Frustrating spins 1/2 on a sawtooth ring of 6 triangles

All 12 sites have spin s = 1/2. H = Σ J Sᵢ·Sⱼ over 18 bonds:
J = 2 on 1–3, 1–11, 3–5, 5–7, 7–9, 9–11
J = 1 on 1–2, 1–12, 4–5, 5–6, 8–9, 9–10
J = x on 2–3, 3–4, 6–7, 7–8, 10–11, 11–12
As x rises from 0, bound the first point x* at which the ground state's total spin changes.

Bounds are rounded outwards (lower ones down, upper ones up), and the intercepts and slopes of the states' lines are rounded up. Percentages come from the printed bounds.

Write H = A + xB. For x ≤ 0, Lieb–Mattis applies to the sublattices {1,5,9} and {2,3,4,6,7,8,10,11,12}, of spins 3×1/2 = 3/2 and 9×1/2 = 9/2, so S = 3. Let E be the lowest energy with S = 3, and F that of the other 6 sectors. Certified diagonalization (<0.1 s) gives, at x = 0:
S | multiplets | energy ≥ | slope ⟨B⟩ ≤
0 | 132 | −5.927 | 0.052
1 | 297 | −6.125 | 0.429
2 | 275 | −6.398 | 0.856
3 | 154 | −6.669 | 1.260
4 | 54 | −4.074 | 1.054
5 | 11 | −0.138 | 1.247
6 | 1 | 4.499 | 1.501

Split B into solvable pieces, with S(…) summing spins:
  S₃·S(2,4) ≥ −(1/2)×(1 + 1) = −1; likewise S₇·S(6,8) and S₁₁·S(10,12)
So B ≥ −3×1 = −3. By Weyl, F ≥ −6.398 − 3x while E's state at x = 0 gives E ≤ −6.668 + 1.26x, so x* ≥ 0.27/4.26 ≥ 0.0633.

E and F are concave, so they lie above their chords and below their states' lines ⟨A⟩ + x⟨B⟩. The spin holds while one of E's lines is under F's chords, and has changed once one of F's lines is under E's chords. A coarse scan first finds the spin changed at x = 1, so start there.
x = 1: E ≥ −5.759 with line −5.611 − 0.146x, and F ≥ −6.078 (S = 0) with line −5.502 − 0.574x.
  −6.668 + 1.26x minus F's chord is −0.27 at 0 and 0.67 at 1, so x* ≥ 1×0.27/0.94 ≥ 0.28.
  −5.502 − 0.574x minus E's chord is 1.167 at 0 and −0.317 at 1, so x* ≤ 1×1.167/1.484 ≤ 0.79.
x = 0.5: E ≥ −6.08 with line −6.607 + 1.056x, and F ≥ −6.026 (S = 2) with line −6.321 + 0.591x.
  [0, 0.5] is safe: at worst, at 0.5, −6.079 < −6.026.
  −6.607 + 1.056x minus F's chord is −0.053 at 0.5 and 0.527 at 1, so x* ≥ 0.5 + 0.5×0.053/0.58 ≥ 0.54.
  −5.502 − 0.574x minus E's chord is 0.291 at 0.5 and −0.317 at 1, so x* ≤ 0.5 + 0.5×0.291/0.608 ≤ 0.74.
x = 0.6: E ≥ −5.979 with line −6.556 + 0.965x, and F ≥ −5.972 (S = 2) with line −6.26 + 0.482x.
  [0.5, 0.6] is safe: at worst, at 0.6, −5.977 < −5.972.
  −6.556 + 0.965x minus F's chord is −0.005 at 0.6 and 0.487 at 1, so x* ≥ 0.6 + 0.4×0.005/0.492 ≥ 0.60.
  −5.502 − 0.574x minus E's chord is 0.1326 at 0.6 and −0.317 at 1, so x* ≤ 0.6 + 0.4×0.1326/0.4496 ≤ 0.72.
x = 0.8: E ≥ −5.815 with line −6.312 + 0.623x, and F ≥ −5.994 (S = 0) with line −5.839 − 0.192x.
  −6.556 + 0.965x minus F's chord is −0.005 at 0.6 and 0.21 at 0.8, so x* ≥ 0.6 + 0.2×0.005/0.215 ≥ 0.604.
  −6.26 + 0.482x minus E's chord is 0.0082 at 0.6 and −0.0594 at 0.8, so x* ≤ 0.6 + 0.2×0.0082/0.0676 ≤ 0.625.
x = 0.61: E ≥ −5.9686 with line −6.5499 + 0.9531x, and F ≥ −5.9677 (S = 1) with line −5.9825 + 0.0245x.
  [0.6, 0.61] is safe: at worst, at 0.61, −5.9685 < −5.9677.
  −6.5499 + 0.9531x minus F's chord is −0.000809 at 0.61 and 0.20658 at 0.8, so x* ≥ 0.61 + 0.19×0.000809/0.207389 ≥ 0.6107.
  −5.9825 + 0.0245x minus E's chord is 0.001045 at 0.61 and −0.1479 at 0.8, so x* ≤ 0.61 + 0.19×0.001045/0.148945 ≤ 0.6114.

So 0.6107 ≤ x* ≤ 0.6114. The width is 0.11% of the lower end, and Weyl's bound reached 10% of that end. To first order in x, S = 0 would cross at (−5.927 + 6.669)/(1.26 − 0.052) ≈ 0.614. Classical spins start to cant near 0.667. Further diagonalization finds a ground state with S = 1 at x = 0.613; S = 0 at x = 1; S = 1 at x = 1.5; S = 3 at x = 2, 3, 5 and 10.